Low levels of a sum of two powers in six dimensions, bounded by tangent power laws

In the continuum in six dimensions, H = −∇² + V(r) (ħ = 1, mass ½), with V(r) = r² − 0.2/√r. A level (n,ℓ) has n radial nodes and angular momentum ℓ. Bound (0,0), (0,1), (1,0), (0,2), (0,3), (1,2), (0,4), (1,3) and (3,0), with errors relative to each level's kinetic energy.

Bounds are rounded outwards (lower ones down, upper ones up). Errors and gaps come from the printed numbers.

Here V′ = 0.1/r^(3/2) + 2r is positive, and V″ = 2 − 0.15/r^(5/2). If V is a convex function of h(r), each tangent c + a h lies below V and bounds every level from below, by min–max. Concavity gives upper bounds. Any contact radius t is valid. The tables round the best t, and give the tangent's a and c, the level in the potential a h, and the bound that results. Errors are measured from the middle of the node count's intervals, in the last table.

For h = −1/r, rV″ + 2V′ = 0.05/r^(3/2) + 6r is positive, so V is convex in h. Then a = 0.1√t + 2t³ and c = 3t² − 0.1/√t. The Coulomb levels give E ≥ c − 0.25a²/N², with N = n + ℓ + 2.5. This is best where t³V′ = 0.1t^(3/2) + 2t⁴ equals 2N².
level | N | t | a | c | level of a h | lower | error
(0,0) | 2.5 | 1.57 | 7.865 | 7.315 | −2.474 | 4.84 | 33%
(0,1) | 3.5 | 1.87 | 13.215 | 10.418 | −3.564 | 6.85 | 25%
(1,0) | 3.5 | 1.87 | 13.215 | 10.418 | −3.564 | 6.85 | 60%
(0,2) | 4.5 | 2.1 | 18.667 | 13.161 | −4.302 | 8.85 | 20%
(0,3) | 5.5 | 2.3 | 24.486 | 15.804 | −4.955 | 10.84 | 17%
(1,2) | 5.5 | 2.3 | 24.486 | 15.804 | −4.955 | 10.84 | 43%
(0,4) | 6.5 | 2.5 | 31.408 | 18.6868 | −5.8371 | 12.84 | 15%
(1,3) | 6.5 | 2.5 | 31.408 | 18.6868 | −5.8371 | 12.84 | 38%
(3,0) | 5.5 | 2.3 | 24.486 | 15.804 | −4.955 | 10.84 | 78%

For h = r², rV″ − V′ = −0.25/r^(3/2) is negative, so V is concave in h. Then a = 0.05/t^(5/2) + 1 and c = −0.25/√t. The oscillator gives E ≤ c + M√a, with M = 4n + 2ℓ + 6. This is best where t³V′ = 0.1t^(3/2) + 2t⁴ equals 0.5M².
level | M | t | a | c | level of a h | upper | error
(0,0) | 6 | 1.73 | 1.01270 | −0.19007 | 6.03798 | 5.8480 | 0.30%
(0,1) | 8 | 2 | 1.008839 | −0.176777 | 8.035278 | 7.8586 | 0.15%
(1,0) | 10 | 2.2 | 1.006965 | −0.1685 | 10.0348 | 9.867 | 0.36%
(0,2) | 10 | 2.2 | 1.006965 | −0.16855 | 10.03476 | 9.8663 | 0.091%
(0,3) | 12 | 2.4 | 1.005603 | −0.16137 | 12.03357 | 11.8722 | 0.059%
(1,2) | 14 | 2.6 | 1.00459 | −0.1550 | 14.0321 | 13.878 | 0.16%
(0,4) | 14 | 2.6 | 1.004587 | −0.15504 | 14.03207 | 13.8771 | 0.042%
(1,3) | 16 | 2.8 | 1.003811 | −0.14940 | 16.03046 | 15.8811 | 0.10%
(3,0) | 18 | 3 | 1.003208 | −0.1443 | 18.0288 | 17.885 | 0.25%

For h = −1/√r, rV″ + 3V′/2 = 5r is positive, so V is convex in h. Then a = 0.2 + 4t^(5/2) and c = 5t². By scaling, E ≥ c + ε a^(4/3), where ε is a node-count bound for −∇² − 1/√r.
level | ε | t | a | c | level of a h | lower | error
(0,0) | −0.24888 | 1.61 | 13.356 | 12.961 | −7.887 | 5.07 | 25%
(0,1) | −0.2006 | 1.9 | 20.104 | 18.050 | −10.966 | 7.08 | 19%
(1,0) | −0.19159 | 1.96 | 21.713 | 19.208 | −11.606 | 7.60 | 45%
(0,2) | −0.17047 | 2.1 | 25.763 | 22.050 | −12.971 | 9.07 | 16%
(0,3) | −0.14958 | 2.4 | 35.8934 | 28.8000 | −17.7103 | 11.08 | 13%
(1,2) | −0.14538 | 2.4 | 35.893 | 28.800 | −17.213 | 11.58 | 33%
(0,4) | −0.1341 | 2.6 | 43.801 | 33.800 | −20.705 | 13.09 | 11%
(1,3) | −0.13093 | 2.6 | 43.8007 | 33.800 | −20.215 | 13.58 | 29%
(3,0) | −0.13672 | 2.5 | 39.728 | 31.250 | −18.534 | 12.71 | 57%

A validated node count gives the true levels. They are shown with the gap between the best bounds above, the uncertified kinetic energy and mean radius, and the local power 1 + rV″/V′ there:
level | E between | envelope gap | ⟨T⟩ | ⟨r⟩ | power
(0,0) | 5.83901 and 5.83902 | 26% | 3.02 | 1.66 | 1.97
(0,1) | 7.85247 and 7.85248 | 19% | 4.02 | 1.93 | 1.98
(1,0) | 9.8491 and 9.8492 | 45% | 5.02 | 2.07 | 1.98
(0,2) | 9.86171 and 9.86172 | 16% | 5.02 | 2.18 | 1.98
(0,3) | 11.86864 and 11.86865 | 13% | 6.02 | 2.40 | 1.99
(1,2) | 13.8669 and 13.8670 | 33% | 7.02 | 2.50 | 1.99
(0,4) | 13.87412 and 13.87413 | 11% | 7.02 | 2.60 | 1.99
(1,3) | 15.87275 and 15.87276 | 29% | 8.02 | 2.70 | 1.99
(3,0) | 17.8621 and 17.8622 | 57% | 9.02 | 2.73 | 1.99

Of the eight steps between these levels in order of energy, the envelopes prove (0,0) < (0,1) and (0,2) < (0,3).